The mixture A₂₀B₄ in a one-dimensional trap, with contact forces

20 bosons A of mass 3 and four bosons B of mass 1 move in ℝ, each with p²/2m + ½mx² (ħ = ω = 1). A pair at distance r has V = 0.1δ(r) for AA, V = −0.1δ(r) for AB and V = −0.1δ(r) for BB. E is the ground-state energy.

Bounds, including those on the pairs' levels, are rounded outwards (lower ones down, upper ones up). The gap and percentages come from the printed numbers.

The total mass is 60 + 4 = 64. Post's identity makes H − 1/2 a sum of pair terms ½wp² + ½kr² + V, with k = mm′/64 and w = (m + m′)²/(64mm′). For gδ(r) the lowest level is η√(wk), where 2Γ(¾ − η/2)/Γ(¼ − η/2) = −γ and γ = g/(w³k)^¼.
pair | number | k | w | √(wk) | γ | η | level ≥
AA | 190 | 9/64 | 1/16 | 0.09375 | 1.3064 | 0.9653 | 0.0904
AB | 80 | 3/64 | 1/12 | 0.06250 | −1.38564 | −0.8563 | −0.0536
BB | 6 | 1/64 | 1/16 | 0.03125 | −2.26274 | −2.5137 | −0.0786
So E ≥ 0.5 + 190 × 0.0904 − 80 × 0.0536 − 6 × 0.0786 = 12.9164.

The internal kinetic energy of A₂₀ and B₄ can be reshared, since any normalized mix of pᵢ − P/N, pⱼ − P′/N′ and two species' relative momentum is conjugate to r, with P and P′ their total momenta. A share s from N bosons of total mass M gives like pairs w = 4s/M, and n unlike pairs √w = Σ√(s(N − 1)²/Mn) + √((M + M′)²/64MM′n). A gives 0.73 (was 15/16) to AA and 0.27 (was 1/16) to AB; B gives 0.87 (was 15/16) to AB and 0.13 (was 1/16) to BB (20 ms to optimize).
pair | w, rounded down | √(wk) | γ | η | level ≥
AA | 0.73 × 1/15 ≥ 0.048666 | 0.08273 | 1.576 | 1.0177 | 0.0841
AB | [√(0.27 × 361/4800) + √(0.87 × 9/320) + √(1/300)]² ≥ 0.12720 | 0.07722 | −1.00902 | −0.3531 | −0.0273
BB | 0.13 × 1 ≥ 0.13000 | 0.04507 | −1.30643 | −0.7407 | −0.0334
Now E ≥ 0.5 + 190 × 0.0841 − 80 × 0.0273 − 6 × 0.0334 = 14.0946.

From above take exp(−½Σar²), with a = 0.08 for AA, 0.085 for AB and 0.047 for BB. A pair has ⟨r²⟩ = (1/2)R and ⟨δ⟩ = 1/√(πR), where R is its resistance in a network of conductances a. Modes within A have stiffness 20 × 0.08 + 4 × 0.085 = 1.94 and within B have stiffness 20 × 0.085 + 4 × 0.047 = 1.888. Energies are rounded up.
pair | R | (1/4)a(1/m + 1/m′) | (1/4)kR | ⟨V⟩ | all such pairs
AA | 2/1.94 ≈ 1.031 | 0.0134 | 0.0363 | 0.0556 | 20.0070
AB | (19/20)/1.94 + (3/4)/1.888 + 1/6.800 ≈ 1.034 | 0.0284 | 0.0122 | −0.0554 | −1.1840
BB | 2/1.888 ≈ 1.059 | 0.0235 | 0.0042 | −0.0548 | −0.1626
With the centre of mass, E ≤ 19.1604.

So 14.0946 ≤ E ≤ 19.1604. The gap 5.0658 is 33% of the trial state's Σ|⟨V⟩| = 15.3, and resharing closed 19% of Post's. Gaussians of the unrounded widths overshoot the reshared levels by totals of 3.7243 for AA, 1.1883 for AB and 0.0809 for BB, leaving 0.0723 for the trial state's extra kinetic energy and rounding. Repulsion wins, as E is above the free 12.

Changing only AB gives:
V for AB | A's share to AB | Post | reshared | upper
0.1δ(r) | 0.069 | 22.108 | 22.380 | 26.537
−0.05δ(r) | 0.14 | 17.124 | 17.438 | 21.245
−0.2δ(r) | 0.52 | −1.844 | 5.571 | 14.334